Can H₅⁴⁺ as a piece of the triangular lattice hold together at any size?

Nuclei 1–5, each of charge 1, are fixed in the xy plane at (0,0), (1,1), (2,0), (3,1) and (5,1), with x in units of 0.5a and y in units of 0.5a√3. An electron in ℝ³, at distances r₁, …, r₅ from them, has H = −½Δ − 1/r₁ − … − 1/r₅ in atomic units. Does its ground energy E(a), plus the nuclear repulsion, ever fall below hydrogen's −0.5? If the charges are multiplied by t, below which t* does some size fall under the scaled atom's −0.5t²?

Bounds are rounded outwards (lower ones down, upper ones up), with coefficients of −1/a² rounded up and sizes after "up to" rounded down. The gap comes from the printed bounds.

The point group is Cs, and no two sites are equivalent. The repulsion is u/a with u = 6/1 + 2/1.73 + 1/2 + 1/2.65, which with exact distances is between 8.03 and 8.04. So H₅⁴⁺ can be bound only where B = a(−0.5 − E) exceeds u.

Large a. For any vector field F, ‖∇ψ + Fψ‖² ≥ 0 shows that E is above the least value of W = potential + ½div F − ½F². Take F radial, of size Z(1 − r²/(0.5a)²), within 0.5a of each nucleus Z, and zero elsewhere. There the other charges Z′, at distances xa, attract by at most Φ/a + Gr/a², with Φ = Σ Z′/x and G = Σ Z′/(x(x − 0.5)). So W ≥ −Z²/2 − Φ/a − Gr/a² + (Z²r²/2 − 2Zr)/(0.5a)². Minimizing over r leaves −Z²/2 − Φ/a − (2 + 0.25G/Z)²/(0.5a²). Outside, W is harmonic, and it jumps up on leaving a sphere, so it is no lower. With exact distances and Φ and G rounded up, E is above the least of these:
site 1: Φ = 2/1 + 1/1.73 + 1/2.65 ≈ 2.96 and G = 2/(1×0.5) + 1/(1.73×1.23) + 1/(2.65×2.15) ≈ 4.65, giving −0.5 − 2.96/a − 20.1/a²;
site 2: Φ = 3/1 + 1/2 ≈ 3.5 and G = 3/(1×0.5) + 1/(2×1.5) ≈ 6.34, giving −0.5 − 3.5/a − 25.8/a²;
site 3: Φ = 3/1 + 1/1.73 ≈ 3.58 and G = 3/(1×0.5) + 1/(1.73×1.23) ≈ 6.47, giving −0.5 − 3.58/a − 26.2/a²;
site 4: Φ = 3/1 + 1/1.73 ≈ 3.58 and G = 3/(1×0.5) + 1/(1.73×1.23) ≈ 6.47, giving −0.5 − 3.58/a − 26.2/a²;
site 5: Φ = 1/1 + 1/1.73 + 1/2 + 1/2.65 ≈ 2.46 and G = 1/(1×0.5) + 1/(1.73×1.23) + 1/(2×1.5) + 1/(2.65×2.15) ≈ 2.98, giving −0.5 − 2.46/a − 15.1/a².

Small a. E rises with a (Lieb–Simon) from the united atom's −12.5, so B ≤ u up to a = 8.03/12 ≥ 0.66. Birman–Schwinger floors carry that on. They keep 4 shells of Sturmians a site, and overstate the attraction by giving all later shells the next one's strength, 1/5:
E(0.66) ≥ −5.3 covers a ≤ 8.03/4.8, so up to 1.6.
E(1.6) ≥ −3 covers a ≤ 8.03/2.5, so up to 3.2.
E(3.2) ≥ −1.9 covers a ≤ 8.03/1.4, so up to 5.7.
E(5.7) ≥ −1.63 covers a ≤ 8.03/1.13, so up to 7.1.
From 7.1 on, the large-a formula gives B ≤ 7.3 ≤ 8.03. So no size of this H₅⁴⁺ is bound. With 1, 2 and 3 shells the steps only get to 1.9, 3.5 and 5.3. It takes 4 steps with 4 shells (0.2 s) and 3 steps with 6 shells (0.2 s).

Charges times t, at size a/t, have t² times the energy and t³ times the repulsion, so t* = sup B/u. (Below it the cluster beats one atom and bare nuclei, though it may still break up in other ways.) The floors below use 10 shells, or where starred Neumann bracketing with a sphere around each nucleus. Between rows E rises, and a²E lies above its chord, being a minimum of functions linear in a. That gives a ceiling on B throughout the stretch from the row before. The last column, from Gaussians, is uncertified.
a | E ≥ | B ≤ | B ≤, throughout | B ≈
0.5 | −6.168 | 2.84 | 3.09 | 2.83
1 | −4.082 | 3.59 | 3.59 | 3.58
1.5 | −3.096 | 3.90 | 3.90 | 3.89
2 | −2.515 | 4.03 | 4.03 | 4.02
2.5 | −2.131 | 4.08 | 4.08 | 4.07
3 | −1.859 | 4.08 | 4.09 | 4.06
4 | −1.502 | 4.01 | 4.09 | 3.97
5 | −1.287 | 3.94 | 4.02 | 3.84
6 | −1.154 | 3.93 | 3.96 | 3.73
8 | −1.021 | 4.17 | 4.18 | 3.62
10 | −0.9655 | 4.66 | 4.66 | 3.59
12 | −0.9410 | 5.30 | 5.30 | 3.58
15 | −0.8483* | 5.23 | 5.35 | 3.58
Beyond 15, the large-a formula gives B ≤ 5.33. At a = 2.5 a Sturmian trial function has E ≤ −2.119, so B reaches 4.04. The ceiling 5.35 comes from 12 ≤ a ≤ 15, where B is really about 3.58, so most of the slack there is in the floors. So 4.04/8.04 ≤ t* ≤ 5.35/8.03, or t* is in [0.502, 0.667], a gap of 33% of the lower end.